Quantum bond vibrations in the dianion of pyracylene, C₁₄H₈²⁻

In a Su–Schrieffer–Heeger model without Coulomb terms, 16 π electrons in all, each of spin ½, move on 14 carbon atoms, bonded along 1–2–3–4–5–6–7–8–9–10–11–12–13–14–6, 1–12, 3–13, 9–14. The one-electron matrix h has −t on each of the 17 bonds, and each t is the coordinate of its own untruncated oscillator, with the potential (t − 1)²/κ and the quantum ω. In units of an unstrained bond's hopping, κ = 0.8 and ω = 0.2. Enclose the ground energy E, counted from the free oscillators' zero-point energy.

Bounds are rounded outwards (lower ones down, upper ones up), and both terms of a bond's energy are rounded so as to lower it. The tables' gaps come from the printed numbers.

At t = 1, det(x + h) = x(x − 1)³(x + 1)²(x − 2)(x + 2)(x² + 2x − 1)(x² − 3)(x² − x − 4). The occupied Hückel levels are −2.562, −2.000, −1.732, −1.000, −1.000, −1.000, −0.414, 0, which give −19.416. A Lewis structure that doubles 1–2, 3–13, 4–5, 6–14, 7–8, 9–10, at t = 1.8, gives E ≤ −6·2.8 = −16.8.

At any geometry the electrons' energy is at least −tr|X| + 2μ, with X = h − μ, and tr|X| ≤ tr(A + XA⁻¹X)/2 for every matrix A > 0. That is quadratic in the t's, so H lies above a set of softened harmonic oscillators. For μ = 0 and a diagonal A, each atom adds −A/2. A bond gains −ct², with c the mean of 1/A on its two atoms, and its ground energy is −c/(1 − κc) + (ω/2)(√(1 − κc) − 1).
A = 2.4, as in McClelland's bound, gives E ≥ −14·1.2 − 17(0.625 + 0.0184) = −27.7378. Better, take A = 2.2 on the eight atoms with two bonds and 2.6 on the six atoms with three bonds:
four bonds of type 2–2: c = 5/11, 1 − κc = 7/11, energy −0.7143 − 0.0203
eight bonds of type 2–3: c = 60/143, 1 − κc = 95/143, energy −0.6316 − 0.0185
five bonds of type 3–3: c = 5/13, 1 − κc = 9/13, energy −0.5556 − 0.0168
So E ≥ −(8·2.2 + 6·2.6)/2 − 4·0.7346 − 8·0.6501 − 5·0.5724 = −27.6012.

From above, relaxing the bonds to t = 1 + κp, with p the bond order, moves the levels to −3.68, −2.91, −2.55, −1.62, −1.48, −1.35, −0.59, −0.11, at an elastic cost of 4.605. From the unrounded levels, that determinant gives E ≤ −23.993, and mixing in states with one phonon and one electron–hole pair gives E ≤ −24.108 (30 ms). The unrounded levels' HOMO–LUMO gap goes from 1.000 to 1.688. The tables give upper minus lower bound relative to the upper bound's gain over Hückel, here 4.692. The choice A = |X|, with μ at the Fermi level, makes the inequality exact at one geometry. At the relaxed one its diagonal is 2.03, 2.03, 2.34, 2.00, 2.00, 2.34, 2.03, 2.03, 2.34, 2.00, 2.00, 2.34, 2.30, 2.30. The first two rows are worked above, and each later bound is a separate certificate with a full matrix A.
A | E ≥ | gap
a number | −27.7378 | 77%
by number of bonds | −27.6012 | 74%
|X| with every t ≈ 1.46 | −24.670 | 12%
|X| at the relaxed geometry | −24.469 | 7.7%
optimized (50 ms) | −24.457 | 7.4%

At the relaxed geometry the comparison potential touches the true one and is convex, so for classical nuclei that geometry is the global minimum (to 10⁻⁶ in energy). The optimized A leaves frequencies of 0.64 to 0.82 times ω. Against the determinant it loses 0.464, 2.0% of that in the potential's minimum and 98.0% in zero-point energy, while the phonon admixture gains 0.115. Uncertified:
bonds | Hückel p | relaxed t | mean t in the lower bound
1–2, 7–8 | 0.66 | 1.54 | 1.53
1–12, 2–3, 6–7, 8–9 | 0.57 | 1.46 | 1.45
3–4, 5–6, 9–10, 11–12 | 0.49 | 1.35 | 1.36
3–13, 6–14, 9–14, 12–13 | 0.52 | 1.43 | 1.42
4–5, 10–11 | 0.78 | 1.66 | 1.63
13–14 | 0.53 | 1.40 | 1.39

one change | range of relaxed t | E ≥, relaxed A | E ≥, optimized A | E ≤ | gap
ω = 0.03 | as above | −24.066 | −24.065 | −24.012 | 1.2%
ω = 0.3 | as above | −24.706 | −24.682 | −24.157 | 11%
ω = 0.5 | as above | −25.181 | −25.119 | −24.247 | 18%
ω = 1 | as above | −26.367 | −26.154 | −24.427 | 34%
κ = 0.1 | 1.05 to 1.08 | −20.060 | −20.059 | −20.005 | 9.2%
κ = 0.2 | 1.09 to 1.16 | −20.700 | −20.698 | −20.593 | 8.9%
κ = 0.3 | 1.14 to 1.24 | −21.335 | −21.331 | −21.180 | 8.6%
κ = 1.2 | 1.49 to 2.01 | −26.945 | −26.927 | −26.450 | 6.8%
κ = 1.5 | 1.59 to 2.28 | −28.793 | −28.772 | −28.210 | 6.4%